Confining the equilibrium size of ²Σu⁺ in three electrons on two charges 7/4

Three electrons move in the continuum around fixed point charges: X(1) and X(2) are a distance R apart. In atomic units Ĥ = h₁ + h₂ + h₃ + 1/r₁₂ + 1/r₁₃ + 1/r₂₃ + C/R, with h = −∇²/2 − (7/4)/r_X(1) − (7/4)/r_X(2). Here C/R is the centres' exact repulsion, so C is 3.0625. The point group is D∞h, of whose rotations about the z axis only multiples of 45° are used to sort the states. E(R) is the lowest level in ²Σu⁺ (transforming like z). Where is its minimum?

Bounds are rounded outwards (lower ones down, upper ones up), and each chord's constant term comes from its rounded slope. Gaps and the percentage come from the printed numbers, and the gaps are rounded up.

At each size, h is replaced by certified lower bounds on its levels, and 1/r₁₂ by the smaller (Q r₁₂ Q)⁻¹ on a set Q of orbital pairs. That is Bazley's lower bound on E, and it also gives a ρ below the next level. A normalized ψ of K correlated Gaussians gives the upper bound λ, with residual r = (Ĥ − λ)ψ. For a shift c that makes Ĥ + c positive, (Ĥ − E)(Ĥ − ρ)/(Ĥ + c) ≥ 0. This weighted form of Temple's inequality puts E within the gap μ(ρ + c)/(ρ − λ) of λ, for a certified μ ≥ ⟨r|(Ĥ + c)⁻¹|r⟩, rounded up far enough to cover the rounding of λ. An uncertified scan with a small basis locates the well and guides the choice of sizes. At R = 2.08, where ρ = −3.257 and c = 12.128:

K | λ | weighted gap
16 | −3.794 | 0.0191·8.871/0.537 ≤ 0.316
32 | −3.8021 | 0.00556·8.871/0.5451 ≤ 0.0905
64 | −3.8040 | 0.00119·8.871/0.5470 ≤ 0.0193
128 | −3.80449 | 0.000253·8.871/0.54749 ≤ 0.00410
256 | −3.804581 | 3.75×10⁻⁵·8.871/0.547581 ≤ 0.000608

The well's lowest upper bound is U = −3.804581, at R = 2.08. Other sizes, each with its own c, can do with fewer Gaussians where they lie well above that:

R | Bazley | ρ | K | λ | weighted gap | best lower bound L | seconds
0.4 | −0.9997 | −0.994 | 16 | −0.902 | no bound | −0.9997 | 8.8
0.85 | −3.3762 | −3.219 | 256 | −3.2905 | 9.47×10⁻⁵·12.779/0.0715 ≤ 0.0170 | −3.3075 | 210
1.3 | −3.7699 | −3.371 | 128 | −3.6871 | 0.000365·10.874/0.3161 ≤ 0.0126 | −3.6997 | 57
1.63 | −3.8535 | −3.312 | 256 | −3.77703 | 4.75×10⁻⁵·10.51/0.46503 ≤ 0.00108 | −3.77811 | 170
1.82 | −3.8712 | −3.306 | 256 | −3.797102 | 3.89×10⁻⁵·10.412/0.491102 ≤ 0.000825 | −3.797927 | 160
1.92 | −3.8751 | −3.285 | 256 | −3.802095 | 3.57×10⁻⁵·10.52/0.517095 ≤ 0.000727 | −3.802822 | 180
1.97 | −3.8755 | −3.276 | 256 | −3.803508 | 4.10×10⁻⁵·8.77/0.527508 ≤ 0.000682 | −3.804190 | 160
2.08 | −3.8764 | −3.257 | 256 | −3.804581 | 3.75×10⁻⁵·8.871/0.547581 ≤ 0.000608 | −3.805189 | 190
2.19 | −3.8745 | −3.240 | 256 | −3.803443 | 3.03×10⁻⁵·10.462/0.563443 ≤ 0.000563 | −3.804006 | 170
2.26 | −3.8716 | −3.230 | 256 | −3.801841 | 3.03×10⁻⁵·10.515/0.571841 ≤ 0.000558 | −3.802399 | 200
2.4 | −3.8675 | −3.215 | 256 | −3.797151 | 3.11×10⁻⁵·8.809/0.582151 ≤ 0.000471 | −3.797622 | 200
2.65 | −3.8464 | −3.200 | 256 | −3.785796 | 2.36×10⁻⁵·10.445/0.585796 ≤ 0.000421 | −3.786217 | 200
3.1 | −3.8219 | −3.219 | 128 | −3.76266 | 0.000115·10.594/0.54366 ≤ 0.00225 | −3.76491 | 51
3.8 | −3.7891 | −3.197 | 128 | −3.73200 | 8.13×10⁻⁵·10.798/0.53500 ≤ 0.00165 | −3.73365 | 51
5 | −3.7630 | −3.352 | 64 | −3.7009 | 0.000373·10.836/0.3489 ≤ 0.0116 | −3.7125 | 20
6.7 | −3.7451 | −3.286 | 64 | −3.68325 | 0.000266·11.057/0.39725 ≤ 0.00741 | −3.69066 | 21
9 | −3.7360 | −3.285 | 64 | −3.67429 | 0.000234·11.175/0.38929 ≤ 0.00672 | −3.68101 | 20

Scaling lengths by R turns R²Ĥ into a kinetic energy plus R times a fixed potential, so R²E is concave and lies above its chords. Between sizes a and b, R²(E − U) is therefore at least its own chord less |U|(R − a)(b − R). Give each size with L > U the reach w = R√((L − U)/|U|), rounded down. By Cauchy–Schwarz, E stays above U between two sizes whose reaches add up to more than the step between them:

R | L − U | w | w + next w, against the step
0.4 | 2.804881 | 0.343 | 0.65 > 0.45
0.85 | 0.497081 | 0.307 | 0.522 > 0.45
1.3 | 0.104881 | 0.215 | 0.35 > 0.33
1.63 | 0.026471 | 0.135 | 0.2111 > 0.19
1.82 | 0.006654 | 0.0761 | 0.1173 > 0.1
1.92 | 0.001759 | 0.0412 | 0.0611 > 0.05
1.97 | 0.000391 | 0.0199 | —
2.08 | −0.000608 | no reach | —
2.19 | 0.000575 | 0.0269 | 0.081 > 0.07
2.26 | 0.002182 | 0.0541 | 0.1561 > 0.14
2.4 | 0.006959 | 0.102 | 0.286 > 0.25
2.65 | 0.018364 | 0.184 | 0.5 > 0.45
3.1 | 0.039671 | 0.316 | 0.834 > 0.7
3.8 | 0.070931 | 0.518 | 1.295 > 1.2
5 | 0.092081 | 0.777 | 1.927 > 1.7
6.7 | 0.113921 | 1.15 | 2.77 > 2.3
9 | 0.123571 | 1.62 | —

For small R, uniting the centres and dropping the electrons' repulsion (1s² 2s, charge 7/2) gives E ≥ −13.78125 + 3.0625/R, which is at least −3.58 up to R = 0.3. Its reach there is 0.0728, and 0.4158 > 0.1 joins it to R = 0.4. Over R ≤ 9, then, E is lowest between R = 1.97 and 2.19 (±5.3%), which proves a local minimum. The chords there, rounded down to R²E ≥ 15.665455 − 15.446262R and 17.226112 − 16.196578R, keep E above −3.80754 and −3.80715, so that minimum is in [−3.80754, −3.804581]. Reaching R = 9 from there costs at least 0.123571. Bazley's bounds alone first exceed U at R = 1.3 and 3.8, going outwards.